Ground-state conditions on ⟨X⟩ for the transverse-field Ising ferromagnet on the ruby lattice with centred triangles, J = (−1, −1, −1), h = 5

Spins 1/2 with Pauli matrices X, Y, Z sit on the infinite ruby lattice with centred triangles. Its 2D cell has eight sites (A1 to A6, B1, B2), and A6(0,1) is A6 shifted by (0,1) cells. Each cell's 18 bonds form three symmetry classes:
class 1, J₁ = −1: A1–A2, A1–A5, A2–A5, A3–A4, A3–A6, A4–A6 (making triangles)
class 2, J₂ = −1: A1–A3, A1–A6(0,1), A2–A3(1,0), A2–A4(0,1), A4–A5, A5–A6(1,0) (making hexagons)
class 3, J₃ = −1: A1–B2, A2–B2, A3–B1, A4–B1, A5–B2, A6–B1 (spokes, making three-arm stars)
H = Σ J ZᵢZⱼ − h Σ Xᵢ counts each bond once, with h = 5. Bound x(B), the mean of ⟨X⟩ over the B sites, from both sides, for every periodic state that has the least energy per site, e.

Bounds and ranges are rounded outwards (lower ends down, upper ends up). Widths and percentages come from the printed numbers.

Let z₁, z₂, z₃ be the means of ⟨ZZ⟩ over each class and x(A), x(B) those of ⟨X⟩ over each letter's sites. Then e = −0.75 z₁ − 0.75 z₂ − 0.75 z₃ − 3.75 x(A) − 1.25 x(B). A ground state is stationary, ⟨[H, O]⟩ = 0 for any local O. It is also stable, ⟨P†[H, P]⟩ ≥ 0, as no local operator P can lower its energy (Bratteli–Kishimoto–Robinson). Both conditions are linear in the state, so they survive averaging over symmetries.

Call B1 site 0 and its neighbours A3, A4, A6 sites 1 to 3. Then
  [H, Z₀]/2i = 5Y₀
  [H, Y₀]/2i = −5Z₀ + X₀Z₁ + X₀Z₂ + X₀Z₃
For P = aZ₀ + ibY₀, stability reads a²(5x(B)) + 2ab(5) + b²(5x(B) + 3z₃) ≥ 0 for all real a and b. So x(B) > 0 and, since |⟨ZZ⟩| ≤ 1, the determinant gives 5x(B)² + 3x(B) ≥ 5. That alone proves x(B) ≥ 0.744.
Stationarity of Y₀Z₁, with equivalent strings merged, is
  x(B) + 5⟨Y₀Y₁⟩ − 5z₃ + 2⟨X₀Z₁Z₂⟩ = 0.

Any state bounds e from above. These repeat a unit along the given cell vectors, perhaps with commuting or disjoint gates on top, so that interval arithmetic can evaluate them on the infinite lattice.
optimized unit | repeated by | e ≤
eight unentangled spins | (1,0) (0,1) | −5 + 10⁻⁶
eight spins with 18 commuting gates exp(−iθSᶻSᶻ), one a bond, in local axes | (1,0) (0,1) | −5.1268
one 16-site cluster | (1,0) (1,−2) | −5.1131
one 16-site cluster joined by four 4-site gates | (1,0) (1,−2) | −5.1315

The matrix ⟨P†Q⟩ over any list of operators is positive semidefinite in every state. A ground state averaged over symmetries keeps its energy, so entries can be equated under translations and 12 point operations, and many vanish or coincide by spin symmetries and time reversal. Optimizing over the remaining entries, or moments, is a semidefinite program, whose dual certificate is verified in interval arithmetic. Lists are centred on A1 and B1, with 1 included, and reach is the sum of an operator's sites' distances from the centre, in bonds. This positivity uses X, Y, Z to reach 2 (48+30); H's own bond strings to reach 2 (8+6); other Pauli strings on bonds to reach 2 (64+48); products of spins two steps apart to reach 2 (153+54). Stability uses X, Y, Z to reach 1 (18+12); bond strings to reach 1 (45+27). The equations come from those short products O of two listed operators whose commutator needs no new moment. Each row minimizes and maximizes x(B), and also e where no trial energy is assumed.
row | constraints | moments | equations | x(B) | width, of the possible 2 | e | seconds for x(B)
1 | positivity, and e at most the unentangled state's | 1339 | 0 | 0.813 to 1.000 | 9.4% | ≥ −5.1365 | 4
2 | positivity, and e at most the best trial state's | 1339 | 0 | 0.957 to 0.988 | 1.6% | ≥ −5.1365 | 4
3 | positivity and stationarity, with no trial state | 1339 | 53 | −0.996 to 0.996 | 99.6% | −5.1364 to 5.1016 | 3
4 | row 3, and stability for P on one site | 1339 | 53 | 0.943 to 0.978 | 1.8% | −5.1364 to −5.0063 | 5
5 | row 3, and stability for sums of one-site operators | 1339 | 53 | 0.969 to 0.977 | 0.40% | −5.1364 to −5.1108 | 5
6 | row 5, with bond strings in those sums | 1339 | 53 | 0.975 to 0.977 | 0.10% | −5.1364 to −5.1319 | 5
7 | row 6 without stationarity | 1339 | 0 | 0.974 to 0.977 | 0.15% | −5.1364 to −5.1317 | 6
8 | row 6, and e at most the best trial state's | 1339 | 53 | 0.975 to 0.977 | 0.10% | ≥ −5.1364 | 6
9 | row 8 with longer lists | 2919 | 310 | 0.975 to 0.977 | 0.10% | ≥ −5.1351 | 60

Row 9 takes H's own bond strings to reach 4 (27+15); three-spin products to reach 2 (270+81) for positivity and X, Y, Z to reach 2 (48+30); bond strings to reach 2 (72+54) for stability. The trial energy alone (row 2) leaves a window of 0.031, stability and stationarity alone (row 6) leave 0.002, and together (row 8) they leave 0.002. With no wavefunction at all, the conditions prove e ≤ −5.1319, which beats every trial state here.

The rows' certificates aren't printed. Row 9 gives the best lower bound on e, and row 6 the best upper one. So −5.1351 ≤ e ≤ −5.1319, which is 0.1319 to 0.1351 below the unentangled state's −5. Quantum Monte Carlo on 800 sites at temperature 1/10 gives an uncertified −5.1338 ± 0.0014.
The result is 0.975 ≤ x(B) ≤ 0.977, from row 6. The unentangled state has 1.000, which is ruled out, and the best trial state has 0.977. Row 8 also bounds other symmetry-averaged means:
mean | proved range
z₁ | 0.141 to 0.154
z₂ | 0.105 to 0.124
z₃ | 0.139 to 0.145
ZZ on A1–A4 (2 steps apart) | 0.037 to 0.062
ZZ on A1–B1 (2 steps apart) | 0.023 to 0.038
ZZ on A1–B1(1,0) (3 steps apart) | 0.000 to 0.027

At other fields, row 6 needs no trial state to give:
h | x(B) | e | width of e's range, relative to its lower end
2 | 0.602 to 0.799 | −2.7218 to −2.3371 | 14%
3 | 0.817 to 0.916 | −3.3337 to −3.2298 | 3.1%
4 | 0.945 to 0.960 | −4.1879 to −4.1698 | 0.43%
6 | 0.984 to 0.986 | −6.1086 to −6.1068 | 0.029%
7 | 0.989 to 0.990 | −7.0906 to −7.0897 | 0.013%
9 | 0.994 to 0.995 | −9.0683 to −9.0679 | 0.0044%